Raising a lower bound with many small moment matrices: one N=N bond and two lone pairs of trans-diazene with its N2–N3 bond stretched to 1.65 Å

trans-diazene (H₂N₂, SMILES [H]/N=N/[H], with its heavy atoms numbered from the left), with its N2–N3 bond stretched from 1.23 to 1.65 Å. We keep 8 electrons in 6 localized RHF/cc-pVDZ orbitals, and freeze the other 8. Filled in the mean field: 1 = sp(N2), 2 = sp(N3), 3 = σ(N2–N3), 4 = π(N2–N3). Empty: 5 = π*(N2–N3), 6 = σ*(N2–N3).

Let a_p and b_p remove an up and a down electron from orbital p, and E_pq = a_p†a_q + b_p†b_q. Then H = Σ h_pq E_pq + ½ Σ (pq|rs) (E_pq E_rs − δ_qr E_ps) is defined by these rounded integrals, with h_pq = h_qp and (pq|rs) = (qp|rs) = (rs|pq). Any others are set to zero. That can drop small repulsion integrals, apart from their mean field, which we add to h. With that and the rounding, this H is only a model of the active space. Energies are in millihartree.
h11 = −3710, h22 = −3710, h33 = −4092, h44 = −3463, h55 = −3520, h66 = −3621, h12 = 19, h13 = −225, h16 = −200, h23 = −225, h26 = 200
(11|11) = 789, (11|22) = 249, (11|33) = 469, (11|44) = 436, (11|55) = 477, (11|66) = 501, (22|22) = 789, (22|33) = 469, (22|44) = 436, (22|55) = 477, (22|66) = 501, (33|33) = 649, (33|44) = 489, (33|55) = 507, (33|66) = 622, (44|44) = 462, (44|55) = 487, (44|66) = 494, (55|55) = 533, (55|66) = 533, (66|66) = 644
(13|13) = 31, (14|14) = 40, (15|15) = 52, (16|16) = 47, (23|23) = 31, (24|24) = 40, (25|25) = 52, (26|26) = 47, (34|34) = 36, (35|35) = 19, (36|36) = 194, (45|45) = 190, (46|46) = 22, (56|56) = 30
(11|16) = −16, (11|26) = −35, (11|36) = 162, (11|45) = 180, (22|16) = 35, (22|26) = 16, (22|36) = −162, (22|45) = −180, (33|13) = 37, (33|16) = 49, (33|23) = 37, (33|26) = −49, (44|13) = 17, (44|16) = 24, (44|23) = 17, (44|26) = −24, (55|16) = 21, (55|26) = −21, (66|13) = 24, (66|16) = 37, (66|23) = 24, (66|26) = −37
(13|16) = 35, (14|15) = 45, (15|34) = 16, (16|45) = −16, (23|26) = −35, (24|25) = −45, (25|34) = −16, (26|45) = −16, (34|56) = 29, (35|46) = 20, (36|45) = 155

E₀ is the lowest energy of this finite-basis H for 8 electrons with total spin 0. ⟨H⟩ is linear in the moments γ_pq = ⟨E_pq⟩ and Γ(pq|rs) = ⟨E_pq E_rs⟩ − δ_qr γ_ps, the spin-free one- and two-electron reduced density matrices (RDMs). As H is real, we can take the state to be real, with γ_pq = γ_qp and Γ(pq|rs) = Γ(rs|pq) = Γ(qp|sr). Minimizing ⟨H⟩ over all values of the moments that meet a chosen set of necessary conditions is a semidefinite program, and gives a lower bound (the variational 2-RDM method, or bootstrap).

Our operators are the excitations E_pq, the triplet excitations M_pq = √6 b_p†a_q, the singlet pairs S_pq = b_q a_p + b_p a_q, the triplet pairs T_pq = √6 a_q a_p, the hole pairs S† and T†, and c_p = √2 a_p and c†. The square roots only clear fractions. Averaging a state over all directions of its spin leaves γ and Γ unchanged, so we always do so, for trial states too. Then γ and Γ determine the averages of our operators' products. Normal ordering gives
⟨S_pq†S_rs⟩ = Γ(pr|qs) + Γ(ps|qr)
⟨T_pq†T_rs⟩ = Γ(pr|qs) − Γ(ps|qr)
For holes, add 2δ_pq w_rs + 2δ_rs w_pq − δ_ps w_rq − δ_rq w_ps to each Γ(pq|rs), where w = δ − γ.

The N-representability conditions that we impose are:
- Sum rules, two for the number of electrons and one for the total spin: Σ γ_pp = 8, Σ_r Γ(pq|rr) = 7γ_pq and Σ_r Γ(pr|rq) = −2γ_pq.
- Box bounds: 0 ≤ γ_pp ≤ 2, 0 ≤ Γ(pp|qq) ≤ 4, and any other γ is within ±1 and Γ within ±2.
- ⟨A†A⟩ ≥ 0 for each single operator A above.
- The square O†O has ⟨O†O⟩ ≥ 0 for every real combination O of the operators in a chosen basis, so that their moment matrix ⟨A†B⟩ is positive semidefinite. It has a block for each type of operator, and the constant 1 counts as type E. Complete blocks give the P (S, T), Q (S†, T†) and G (E, M) conditions.

This H is small enough to diagonalize, so we do that first. To make a trial state, we take the main kets of the exact lowest state, and optimize and round their amplitudes. This trial state, which we don't normalize, gives an upper bound. In its kets, pq creates the singlet pair a_p†b_q† + a_q†b_p†, and pp creates a_p†b_p†.
ψ = 100|11 22 33 44⟩ − 33|11 22 33 55⟩ − 14|11 22 44 66⟩ + 9|11 22 55 66⟩ + 6|11 22 34 56⟩ − 5|11 22 36 45⟩ − 4|11 33 44 55⟩ − 4|22 33 44 55⟩ − 3|11 22 44 55⟩ + 3|11 26 33 45⟩ − 3|11 33 44 66⟩ + 3|16 22 33 45⟩ − 3|22 33 44 66⟩ − 2|11 23 44 55⟩ − 2|11 23 44 66⟩ + 2|11 23 55 66⟩ + 2|11 25 33 46⟩ − 2|11 26 33 44⟩ − 2|13 22 44 55⟩ − 2|13 22 44 66⟩ + 2|13 22 55 66⟩ + 2|15 22 33 46⟩ + 2|16 22 33 44⟩
Its energy is U ≈ −17572.675, and its correlation energy, counted from its first ket, is 148. The orbitals hold 1.99, 1.99, 1.92, 1.77, 0.24 and 0.09 electrons. By the gap we mean U minus the lower bound, and by a gain or loss a rise or fall of the lower bound. We also solve with complete blocks beforehand, and use that bound and E₀ to judge our progress and decide when to stop.

We start with these operators in the basis:
Complete blocks: E, M
The bound is then −17623.0.

Small matrices are cheaper than large ones, so instead of enlarging that basis we now choose small sets of operators of one type, and require each set's own moment matrix to be positive semidefinite. Sets may overlap. A step can start a new set, extend one, or merge two, and its cost is the number of new entries below the diagonal. At each step we look for moves that would rule out the current minimizer, and shortlist them by cheap estimates that use ψ. We try each candidate by solving again, and keep the one that gains most for its cost. Those that we show or work through are picked afterwards: the best of each sort of move, and a random sample of the others. Choices are made before rounding, and ties or very near ties are broken arbitrarily. Gains, losses and computed bounds follow from the rounded gaps, so a very small gain or loss shows as zero. Moments, matrix entries, weights and other diagnostics are each rounded from unrounded values, so they can disagree in the last digits, or show as zero when small. Numbers are computed in floating point unless they are called proved. Proved bounds are rounded outwards, and the windows between them come from the printed numbers, as do percentages. By the minimizer we mean the optimal moments, taken near their analytic centre if they aren't unique.

Steps 1 to 6, showing only what we keep:
step | gap | choice | cost | gain
1 | 50.3 | start {S11†, S66†} | 1 | 2.8
2 | 47.5 | start {S22†, S66†} | 1 | 2.1
3 | 45.4 | add S55† to {S11†, S66†} | 2 | 3.4
4 | 42.0 | merge {S22†, S66†} and {S11†, S55†, S66†} | 2 | 3.6
5 | 38.4 | add S44† to {S11†, S22†, S55†, S66†} | 4 | 8.5
6 | 29.94 | start {S11†, S45†} | 1 | 2.38

The dual solution is a certificate: it writes ⟨H⟩ as the bound plus nonnegative terms, such as weighted squares. A term's slack is its value in ψ, so the slacks add up to the gap and show where the bound, or ψ, falls short. In a tight certificate, an operator's square can therefore have a large weight only if the operator nearly annihilates ψ. A certificate's split into squares isn't unique, so squares that we quote in different places can come from different splits.

Step 7. The gap is 27.56. We try 18 candidates, and show 7.
Terms with most slack, taking at most one from each block: the square of E22 − 0.85 E36 − 0.71 E45 − 4.03 + … with weight 258 has 5; the square of S11† + 0.99 S22† + 0.45 S44† + 0.29 S55† + … with weight 39 has 3.0.
The off-diagonal moments that lower the minimizer's energy most, relative to ψ, are Γ(36|45) = −0.35 (−0.30 in ψ; coefficient 310 in ⟨H⟩, counting every term with this moment), Γ(36|36) = −0.34 (−0.28 in ψ; coefficient 194 in ⟨H⟩) and Γ(45|54) = −0.03 (0.00 in ψ; coefficient 190 in ⟨H⟩).
The minimizer has Γ(24|25) = 0.076 (0.00 in ψ; coefficient −90 in ⟨H⟩), Γ(22|22) = 1.94 (1.99 in ψ), γ22 = 1.958, γ44 = 1.74, γ55 = 0.31, Γ(44|55) = 0.11 and Γ(45|54) = −0.03. For O = S22† − S45†,
⟨O†O⟩ = [4 − 4γ22 + 2Γ(22|22)] + [2 − γ44 − γ55 + Γ(44|55) + Γ(45|54)] − 4Γ(24|25) = 0.05 + 0.03 − 0.30 = −0.22, against 0.057 in ψ.
candidate | a violated O | ⟨O†O⟩ | in ψ | cost | gain
merge {S11†, S22†, S44†, S55†, S66†} and {S11†, S45†} | S22† − S45† | −0.22 | 0.057 | 4 | 4.16
add S45† to {S11†, S22†, S44†, S55†, S66†} | S22† − S45† | −0.22 | 0.057 | 5 | 4.16
add S22† to {S11†, S45†} | S22† − S45† | −0.22 | 0.057 | 2 | 4.16
add S36† to {S11†, S45†} | S36† + S45† + 0.9 S11† | −0.18 | 0.080 | 2 | 1.85
start {S22†, S36†, S45†} | S22† − S45† − 0.6 S36† | −0.35 | 0.060 | 3 | 3.60
start {S22†, S45†} | S22† − S45† | −0.22 | 0.057 | 1 | 1.76
start {T26†, T36†, T45†} | T36† + 0.8 T45† + 0.4 T26† | −0.10 | 0.018 | 3 | 1.42
We add S22† to {S11†, S45†}.

Step 8. The gap is 23.40. We try 18 candidates, and show 6.
Slack in each block or other part of the certificate, leaving out any that rounds to zero: single operators 0.2, E 13.7, M 5.9, S† 3.6.
candidate | a violated O | ⟨O†O⟩ | in ψ | cost | gain
add S36† to {S11†, S22†, S45†} | S36† + 0.9 S11† − 0.9 S22† | −0.16 | 0.046 | 3 | 3.40
start {T12†, T45†} | T45† − 0.9 T12† | −0.093 | 0.022 | 1 | 0.23
start {T14†, T24†, T34†} | T14† + T24† + 0.9 T34† | −0.10 | 0.015 | 3 | 0.35
start {T16†, T26†} | T16† − T26† | −0.037 | 0.016 | 1 | 0.29
start {T16†, T36†} | T36† + 0.9 T16† | −0.052 | 0.013 | 1 | 0.82
start {T26†, T36†} | T36† + 0.9 T26† | −0.052 | 0.013 | 1 | 0.82
We add S36† to {S11†, S22†, S45†}.

Step 9. The gap is 20.00. We try 18 candidates, and show 5.
Terms with most slack: the square of E22 − 0.8 E36 − 0.72 E45 − 4 + … with weight 270 has 4.2; the square of S11† + S22† + 0.26 S44† + 0.21 S55† + … with weight 55 has 2.8; the square of M35 + 0.72 M46 + 0.26 M15 + 0.26 M25 + … with weight 15 has 1.2.
Off the diagonal, the energy is lowered most by Γ(36|45) = −0.34 (−0.30 in ψ; coefficient 310 in ⟨H⟩), Γ(36|36) = −0.33 (−0.28 in ψ; coefficient 194 in ⟨H⟩), Γ(45|54) = −0.021 (0.004 in ψ; coefficient 190 in ⟨H⟩) and Γ(11|45) = −0.014 (−0.001 in ψ; coefficient 360 in ⟨H⟩).
The minimizer has γ55 = 0.29 (0.24 in ψ) and Γ(11|22) = 3.88 (3.96 in ψ). For A = T12† and B = T45†,
⟨A†A⟩ = 6 − 3γ11 − 3γ22 + Γ(11|22) − Γ(12|21) = 0.01
⟨A†B⟩ = Γ(14|25) − Γ(15|24) = 0.08, ⟨B†B⟩ = 6 − 3γ44 − 3γ55 + Γ(44|55) − Γ(45|54) = 0
So O = A − B has ⟨O†O⟩ = −0.15, against 0.022 in ψ.
candidate | a violated O | ⟨O†O⟩ | in ψ | cost | gain
add S33† to {S11†, S22†, S44†, S55†, S66†} | S33† + 0.8 S11† + 0.2 S66† + 0.1 S55† | −0.15 | 0.014 | 5 | 2.37
start {S14†, S15†} | S14† + S15† | −0.043 | 0.0045 | 1 | 0.67
start {S33†, S55†, S66†} | S33† + 0.2 S66† + 0.1 S55† | −0.036 | 0.033 | 3 | 0.41
start {T12†, T45†} | T12† − T45† | −0.15 | 0.022 | 1 | 0.33
start {T14†, T24†, T56†} | T14† + T24† + 0.1 T56† | −0.037 | 0.038 | 3 | 0.13
We start {S14†, S15†}.

Step 10. The gap is 19.33. We try 18 candidates, and show 8.
candidate | a violated O | ⟨O†O⟩ | in ψ | cost | gain
add S33† to {S11†, S22†, S44†, S55†, S66†} | S33† + 0.8 S44† + 0.4 S55† + 0.2 S66† | −0.22 | 0.056 | 5 | 2.21
start {S22†, S33†, S66†} | S33† + 0.8 S22† + 0.2 S66† | −0.090 | 0.020 | 3 | 0.57
start {S24†, S25†, S34†} | S24† − S25† + 0.3 S34† | −0.042 | 0.0033 | 3 | 0.67
start {S24†, S25†, S35†} | S24† − S25† + 0.5 S35† | −0.044 | 0.019 | 3 | 0.40
start {S33†, S55†, S66†} | S33† + 0.2 S66† + 0.1 S55† | −0.040 | 0.033 | 3 | 0.50
start {T12†, T45†} | T12† − T45† | −0.12 | 0.022 | 1 | 0.26
start {T23†, T45†} | T45† + 0.7 T23† | −0.022 | 0.022 | 1 | 0.07
start {T26†, T36†} | T36† + 0.7 T26† | −0.032 | 0.014 | 1 | 0.56
We start {T26†, T36†}.

Step 11. The gap is 18.77. We try 18 candidates, and show 6.
The minimizer has γ66 = 0.109 (0.092 in ψ) and γ13 = 0.029 (0.019 in ψ; coefficient −450 in ⟨H⟩). For A = T36† and B = T16†,
⟨A†A⟩ = 6 − 3γ33 − 3γ66 + Γ(33|66) − Γ(36|63) = 0.021
⟨A†B⟩ = −3γ13 + Γ(13|66) − Γ(16|63) = −0.033, ⟨B†B⟩ = 6 − 3γ11 − 3γ66 + Γ(11|66) − Γ(16|61) = 0.028
So O = A + 0.9B has ⟨O†O⟩ = −0.016, against 0.013 in ψ.
candidate | a violated O | ⟨O†O⟩ | in ψ | cost | gain
add S33† to {S11†, S22†, S44†, S55†, S66†} | S33† + 0.8 S44† + 0.4 S55† + 0.2 S66† | −0.18 | 0.056 | 5 | 2.12
add S24† to {S14†, S15†} | S15† − S24† | −0.013 | 0.011 | 2 | 0.25
add T16† to {T26†, T36†} | T36† + 0.9 T16† | −0.016 | 0.013 | 2 | 0.16
start {S15†, S24†} | S15† − S24† | −0.013 | 0.011 | 1 | 0.05
start {S22†, S33†, S66†} | S33† + 0.9 S22† + 0.2 S66† | −0.11 | 0.021 | 3 | 0.52
start {S24†, S25†} | S25† − 0.8 S24† | −0.028 | 0.0035 | 1 | 0.44
We start {S24†, S25†}.

Step 12. The gap is 18.33. We try 18 candidates, and show 6.
The minimizer has γ55 = 0.278 (0.244 in ψ) and Γ(15|24) = −0.033 (0.000 in ψ; coefficient 0 in ⟨H⟩). For A = T12† and B = T45†,
⟨A†A⟩ = 6 − 3γ11 − 3γ22 + Γ(11|22) − Γ(12|21) = 0.01
⟨A†B⟩ = Γ(14|25) − Γ(15|24) = 0.062, ⟨B†B⟩ = 6 − 3γ44 − 3γ55 + Γ(44|55) − Γ(45|54) = 0
So O = A − B has ⟨O†O⟩ = −0.11, against 0.022 in ψ.
candidate | a violated O | ⟨O†O⟩ | in ψ | cost | gain
add S33† to {S11†, S22†, S44†, S55†, S66†} | S33† + 0.8 S44† + 0.4 S55† + 0.2 S66† | −0.19 | 0.056 | 5 | 2.06
add T16† to {T26†, T36†} | T36† + 0.8 T16† | −0.018 | 0.013 | 2 | 0.24
start {S22†, S33†, S66†} | S33† + 0.9 S22† + 0.2 S66† | −0.10 | 0.021 | 3 | 0.46
start {S33†, S55†, S66†} | S33† + 0.2 S66† + 0.1 S55† | −0.031 | 0.033 | 3 | 0.28
start {T12†, T45†} | T12† − T45† | −0.11 | 0.022 | 1 | 0.24
start {T24†, T34†} | T24† + 0.4 T34† | −0.013 | 0.0024 | 1 | 0.05
We add S33† to {S11†, S22†, S44†, S55†, S66†}.

Step 13. The gap is 16.27. We try 19 candidates, and show 4.
candidate | a violated O | ⟨O†O⟩ | in ψ | cost | gain
add T16† to {T26†, T36†} | T16† + T36† | −0.018 | 0.013 | 2 | 0.41
start {S16†, S36†} | S16† + 0.4 S36† | −0.0037 | 0.0042 | 1 | 0.04
start {S23†, S45†} | S23† − 0.6 S45† | −0.019 | 0.021 | 1 | 0.04
start {T12†, T45†} | T45† − 0.9 T12† | −0.11 | 0.022 | 1 | 0.33
We start {T12†, T45†}.

Step 14. The gap is 15.94. We try 18 candidates, and show 8.
The minimizer has Γ(13|22) = 0.071 (0.039 in ψ; coefficient 0 in ⟨H⟩) and Γ(22|33) = 3.78 (3.82 in ψ). For A = T23† and B = T12†,
⟨A†A⟩ = 6 − 3γ22 − 3γ33 + Γ(22|33) − Γ(23|32) = 0.006
⟨A†B⟩ = 3γ13 + Γ(12|23) − Γ(13|22) = −0.017, ⟨B†B⟩ = 6 − 3γ11 − 3γ22 + Γ(11|22) − Γ(12|21) = 0.010
So O = A + 0.9B has ⟨O†O⟩ = −0.017, against 0 in ψ.
candidate | a violated O | ⟨O†O⟩ | in ψ | cost | gain
merge {T26†, T36†} and {T12†, T45†} | T45† + 0.7 T36† − 0.4 T12† | −0.025 | 0.017 | 4 | 0.21
add S13† to {S11†, S22†, S33†, S44†, S55†, S66†} | S44† − 0.8 S13† − 0.4 S33† + 0.35 S55† | −0.015 | 0.017 | 6 | 0.40
add T16† to {T26†, T36†} | T16† + T36† | −0.017 | 0.013 | 2 | 0.38
start {S16†, S36†} | S16† + 0.4 S36† | −0.0034 | 0.0042 | 1 | 0.04
start {T12†, T13†, T23†} | T12† + T23† − 0.7 T13† | −0.040 | 0 | 3 | 0.28
start {T12†, T23†} | T23† + 0.9 T12† | −0.017 | 0 | 1 | 0.08
start {T13†, T36†, T45†} | T45† + 0.7 T36† − 0.5 T13† | −0.029 | 0.017 | 3 | 0.12
start {T16†, T36†} | T16† + T36† | −0.017 | 0.013 | 1 | 0.18
We add T16† to {T26†, T36†}.

Step 15. The gap is 15.56. We try 18 candidates, and show 7.
The minimizer has Γ(22|44) = 3.482 (3.516 in ψ) and γ23 = 0.028 (0.019 in ψ; coefficient −450 in ⟨H⟩). For A = T24† and B = T34†,
⟨A†A⟩ = 6 − 3γ22 − 3γ44 + Γ(22|44) − Γ(24|42) = 0.012
⟨A†B⟩ = −3γ23 + Γ(23|44) − Γ(24|43) = −0.034, ⟨B†B⟩ = 6 − 3γ33 − 3γ44 + Γ(33|44) − Γ(34|43) = 0.055
So O = A + 0.5B has ⟨O†O⟩ = −0.0083, against 0.0053 in ψ.
candidate | a violated O | ⟨O†O⟩ | in ψ | cost | gain
merge {T12†, T45†} and {T16†, T26†, T36†} | T45† + 0.8 T36† + 0.2 T16† + 0.2 T26† | −0.023 | 0.019 | 6 | 0.27
add T36† to {T12†, T45†} | T45† + 0.6 T36† | −0.017 | 0.016 | 2 | 0.17
add T45† to {T16†, T26†, T36†} | T45† + 0.6 T36† | −0.017 | 0.016 | 3 | 0.16
start {S24†, S34†, S56†} | S34† + 0.5 S24† + 0.16 S56† | −0.011 | 0.0056 | 3 | 0.04
start {T14†, T34†} | T14† + 0.5 T34† | −0.0079 | 0.0053 | 1 | 0.02
start {T24†, T34†} | T24† + 0.5 T34† | −0.0083 | 0.0053 | 1 | 0.02
start {T36†, T45†} | T45† + 0.6 T36† | −0.017 | 0.016 | 1 | 0.09
We start {T36†, T45†}.

Step 16. The gap is 15.47. We try 20 candidates, and show 9.
The minimizer has Γ(11|44) = 3.48 (3.52 in ψ) and γ13 = 0.027 (0.019 in ψ; coefficient −450 in ⟨H⟩). For A = T14† and B = T34†,
⟨A†A⟩ = 6 − 3γ11 − 3γ44 + Γ(11|44) − Γ(14|41) = 0.010
⟨A†B⟩ = −3γ13 + Γ(13|44) − Γ(14|43) = −0.036, ⟨B†B⟩ = 6 − 3γ33 − 3γ44 + Γ(33|44) − Γ(34|43) = 0.058
So O = A + 0.5B has ⟨O†O⟩ = −0.012, against 0.0053 in ψ.
candidate | a violated O | ⟨O†O⟩ | in ψ | cost | gain
merge {T12†, T45†} and {T36†, T45†} | T45† − 0.8 T12† + 0.7 T36† | −0.018 | 0.017 | 1 | 0.08
add S46† to {S14†, S15†} | S15† + 0.6 S14† + 0.2 S46† | −0.0039 | 0.013 | 2 | 0.11
add S34† to {S24†, S25†} | S24† − 0.5 S25† + 0.3 S34† | −0.0035 | 0.0010 | 2 | 0.06
add S13† to {S11†, S22†, S33†, S44†, S55†, S66†} | S13† − S44† + 0.4 S33† − 0.34 S55† | −0.036 | 0.015 | 6 | 0.24
add T36† to {T12†, T45†} | T45† − 0.8 T12† + 0.7 T36† | −0.018 | 0.017 | 2 | 0.08
add T12† to {T36†, T45†} | T45† − 0.8 T12† + 0.7 T36† | −0.018 | 0.017 | 2 | 0.08
start {T12†, T23†} | T23† + 0.9 T12† | −0.0063 | 0 | 1 | 0.01
start {T14†, T24†, T34†} | T14† + T24† + 0.9 T34† | −0.058 | 0.015 | 3 | 0.19
start {T14†, T34†} | T14† + 0.5 T34† | −0.012 | 0.0053 | 1 | 0.03
We merge {T12†, T45†} and {T36†, T45†}.

Step 17. The gap is 15.39. We try 18 candidates, and show 5.
The minimizer has γ66 = 0.107 (0.092 in ψ) and Γ(26|63) = −0.031 (−0.019 in ψ; coefficient 0 in ⟨H⟩). For A = S26†, B = S36† and C = S45†,
⟨A†A⟩ = 2 − γ22 − γ66 + Γ(22|66) + Γ(26|62) = 0.0105
⟨A†B⟩ = −γ23 + Γ(23|66) + Γ(26|63) = −0.0245, ⟨B†B⟩ = 2 − γ33 − γ66 + Γ(33|66) + Γ(36|63) = 0.057
⟨A†C⟩ = Γ(24|65) + Γ(25|64) = 0.0177, ⟨B†C⟩ = Γ(34|65) + Γ(35|64) = −0.017, ⟨C†C⟩ = 2 − γ44 − γ55 + Γ(44|55) + Γ(45|54) = 0.046
So O = A + 0.3B − 0.2C has ⟨O†O⟩ = −0.0023, against 0.0037 in ψ.
candidate | a violated O | ⟨O†O⟩ | in ψ | cost | gain
merge {T16†, T26†, T36†} and {T12†, T36†, T45†} | T36† + 0.9 T45† + 0.7 T16† − 0.4 T12† | −0.0090 | 0.021 | 4 | 0.10
add S26† to {S11†, S22†, S36†, S45†} | S26† + 0.3 S36† − 0.2 S45† | −0.0023 | 0.0037 | 4 | 0.03
add S46† to {S14†, S15†} | S15† + 0.5 S14† + 0.2 S46† | −0.0042 | 0.012 | 2 | 0.13
add S34† to {S24†, S25†} | S24† + 0.4 S34† | −0.0018 | 0.0012 | 2 | 0.07
start {T14†, T24†, T34†} | T14† + T24† + 0.9 T34† | −0.059 | 0.015 | 3 | 0.21
We start {T14†, T24†, T34†}.

Step 18. The gap is 15.18. We try 19 candidates, and show 6.
Slack by part: E 8.6, M 3.5, S† 2.4, T† 0.7.
The minimizer has γ55 = 0.268 (0.244 in ψ) and Γ(15|51) = −0.253 (−0.240 in ψ; coefficient 52 in ⟨H⟩). For A = S15†, B = S14† and C = S46†,
⟨A†A⟩ = 2 − γ11 − γ55 + Γ(11|55) + Γ(15|51) = 0.0021
⟨A†B⟩ = −γ45 + Γ(11|45) + Γ(14|51) = −0.0036, ⟨B†B⟩ = 2 − γ11 − γ44 + Γ(11|44) + Γ(14|41) = 0.006
⟨A†C⟩ = Γ(14|56) + Γ(16|54) = −0.020, ⟨B†C⟩ = −γ16 + Γ(14|46) + Γ(16|44) = −0.007, ⟨C†C⟩ = 2 − γ44 − γ66 + Γ(44|66) + Γ(46|64) = 0.17
So O = A + 0.5B + 0.1C has ⟨O†O⟩ = −0.0030, against 0.0057 in ψ.
candidate | a violated O | ⟨O†O⟩ | in ψ | cost | gain
add S13† to {S11†, S22†, S36†, S45†} | S13† + 0.5 S45† + 0.4 S11† | −0.012 | 0.014 | 4 | 0.04
add S46† to {S14†, S15†} | S15† + 0.5 S14† + 0.1 S46† | −0.0030 | 0.0057 | 2 | 0.09
start {S12†, S44†, S55†} | S12† + 0.7 S44† + 0.3 S55† | −0.028 | 0.019 | 3 | 0.04
start {S13†, S23†, S45†} | S13† − S23† + 0.8 S45† | −0.055 | 0.031 | 3 | 0.16
start {T12†, T13†} | T13† − 0.8 T12† | −0.0068 | 0 | 1 | 0.01
start {T15†, T25†, T46†} | T15† + T25† − 0.3 T46† | −0.014 | 0.012 | 3 | 0.02
We start {S13†, S23†, S45†}.

Step 19, showing only what we keep:
step | gap | choice | cost | gain
19 | 15.02 | add S46† to {S14†, S15†} | 2 | 0.08

We stop here to keep the program small. We end with 8 sets and 37 entries, for which the bound is −17587.62 and the gap is 14.94:
set | loss if removed
S11†, S22†, S36†, S45† | 10.25
S24†, S25† | 0.30
S11†, S22†, S33†, S44†, S55†, S66† | 31.0
S13†, S23†, S45† | 0.15
S14†, S15†, S46† | 0.40
T16†, T26†, T36† | 0.90
T12†, T36†, T45† | 0.40
T14†, T24†, T34† | 0.19
Merging all the sets of each type would take 133 entries and leave a gap of 14.31.

Completing every block, which gives all of P, Q and G, would leave a gap of 11.48. Adding the T1 and T2 conditions as well, ⟨O†O + OO†⟩ ≥ 0 for every cubic O, would leave 3.41.

The sum-of-squares certificate for the conditions that we chose, rounded to rational numbers and verified in exact arithmetic, proves E₀ ≥ −17587.62. These are some of its main squares:
weight | operator | slack
316 | E36 − 0.64 E22 + 0.46 E45 + 2.57 + … | 2.2
89 | E16 + 0.55 E22 + 0.53 E33 − 2.65 + … | 0.9
86 | E26 + 0.43 E22 − 0.36 E45 − 1.22 + … | 0.7
60 | S11† + 0.99 S22† + 0.21 S44† + 0.2 S55† + … | 1.5
58 | E45 − 0.86 E22 − 0.42 E44 + 3.33 + … | 1.6
56 | M36 + 0.54 M22 + 0.31 M23 − 0.31 M13 + … | 0.7
Since E16 puts an electron into the nearly full sp(N2), it nearly annihilates ψ, and its square averages to only 0.0069 there.
Since E26 puts an electron into the nearly full sp(N3), it nearly annihilates ψ, and its square averages to only 0.0069 there.

With the trial state, we have proved −17587.62 ≤ E₀ ≤ −17572.67, a window of 14.95, or 10% of ψ's correlation energy. Our earlier diagonalization gave E₀ ≈ −17575.19, so the lower bound is off by 12.43 and the upper by 2.52.